Exact dimer ground states of a spin-½ chain with one dimer per cell

Each cell n ∈ ℤ has spins aₙ and bₙ of length ½ (ħ = 1), in that order. With Tₙ = aₙ + bₙ,

H = D + λV, D = Σₙ 0.5 Tₙ², V = Σₙ [bₙ·Tₙ₊₁ + bₙ₊₁·Tₙ].

Singlets on these dimers have energy 0. Bracket the range −λ₋ ≤ λ ≤ λ₊ in which no state is lower.

Bounds are rounded outwards (lower ones down, upper ones up), but values after ≈ are rounded to the nearest. Percentages come from the printed bounds.

If C is a spin, or a sum of spins, outside a dimer of total spin T, and has length at most ℓ, then −r T²/2 ≤ C·T ≤ ℓ T²/2, with r = 1 for ℓ = ½ and ℓ + 1 otherwise, the triplet being the worst case. H ≥ 0 as long as each dimer's term in D pays for its terms in λV.

For λ > 0, the terms of V, grouped by dimer, obey (bₙ₋₁ + bₙ₊₁)·Tₙ ≥ −2 Tₙ²/2, so λ₊ ≥ 1/2. H is also the sum of the translates of

0.075 T₁² + 0.175 T₂² + 0.175 T₃² + 0.075 T₄² + λ[0.1 b₁·T₂ + 0.5 b₂·T₃ + 0.4 b₃·T₄ + 0.4 b₂·T₁ + 0.5 b₃·T₂ + 0.1 b₄·T₃],

which on a₁…b₄ first turns negative at |λ| = 0.6325 for total spin 0, 0.5901 for 1, 0.6282 for 2 and 1.0746 for 3 (and no sooner for any other), so λ₊ ≥ 0.59.

Any state with ⟨λV⟩ < 0 wins once |λ| > ⟨D⟩/|⟨V⟩|. Trial states that gained little or nothing are left out. As a product state that repeats every two cells, couple b₂ + a₄ (spin 1) with b₃ to total spin ½, pointing down, so that, for example, ⟨b₂·b₃⟩ = −1/2, ⟨bᶻ₂⟩ = −1/3 and ⟨bᶻ₃⟩ = 1/6; point a₁ up. Per cell this has ⟨D⟩ = 61/72 and ⟨V⟩ = −1, so λ₊ ≤ 61/72 ≈ 0.8472. The best state of a finite run, with singlets elsewhere, gives λ₊ ≤ 0.7557 on a₁…b₃ (total spin 1), 0.6860 on a₁…b₄ (1), 0.6572 on a₁…b₅ (1) and 0.6435 on a₁…b₆ (1). Matrix-product states of bond dimension χ give λ₊ ≤ 0.46097/0.72978 ≤ 0.6317 (χ = 8) and 0.34840/0.55675 ≤ 0.6258 (χ = 16). Sharing each term among its copies in a cluster, equally or optimally, gives these lower bounds on λ₊:

best cluster tried of each length | equal shares | optimized | short of 0.6258 by | time
a₁…b₂ | 0.4999 | 0.4999 | 20% | 0.03 s
a₁…a₃ | 0.4999 | 0.4999 | 20% | 0.03 s
a₁…b₃ | 0.503 | 0.569 | 9.1% | 0.04 s
b₁…b₄ | 0.484 | 0.570 | 8.9% | 0.05 s
a₁…b₄ | 0.514 | 0.590 | 5.7% | 0.08 s
b₁…b₅ | 0.503 | 0.590 | 5.7% | 0.1 s
a₁…b₅ | 0.525 | 0.602 | 3.8% | 0.3 s
b₁…b₆ | 0.518 | 0.602 | 3.8% | 1 s
a₁…b₆ | 0.536 | 0.609 | 2.7% | 5 s

So 0.609 ≤ λ₊ ≤ 0.6258. The lower bound comes from the row a₁…b₆, and the upper from the state with χ = 16, by separate certificates that are not printed.

For λ < 0, the terms of −V, grouped by dimer, obey −(bₙ₋₁ + bₙ₊₁)·Tₙ ≥ −Tₙ²/2, so λ₋ ≥ 1.

As a product state that repeats every cell, point a₁, b₁ up. Per cell this has ⟨D⟩ = 1 and ⟨V⟩ = 1, so λ₋ ≤ 1. So λ₋ = 1 exactly.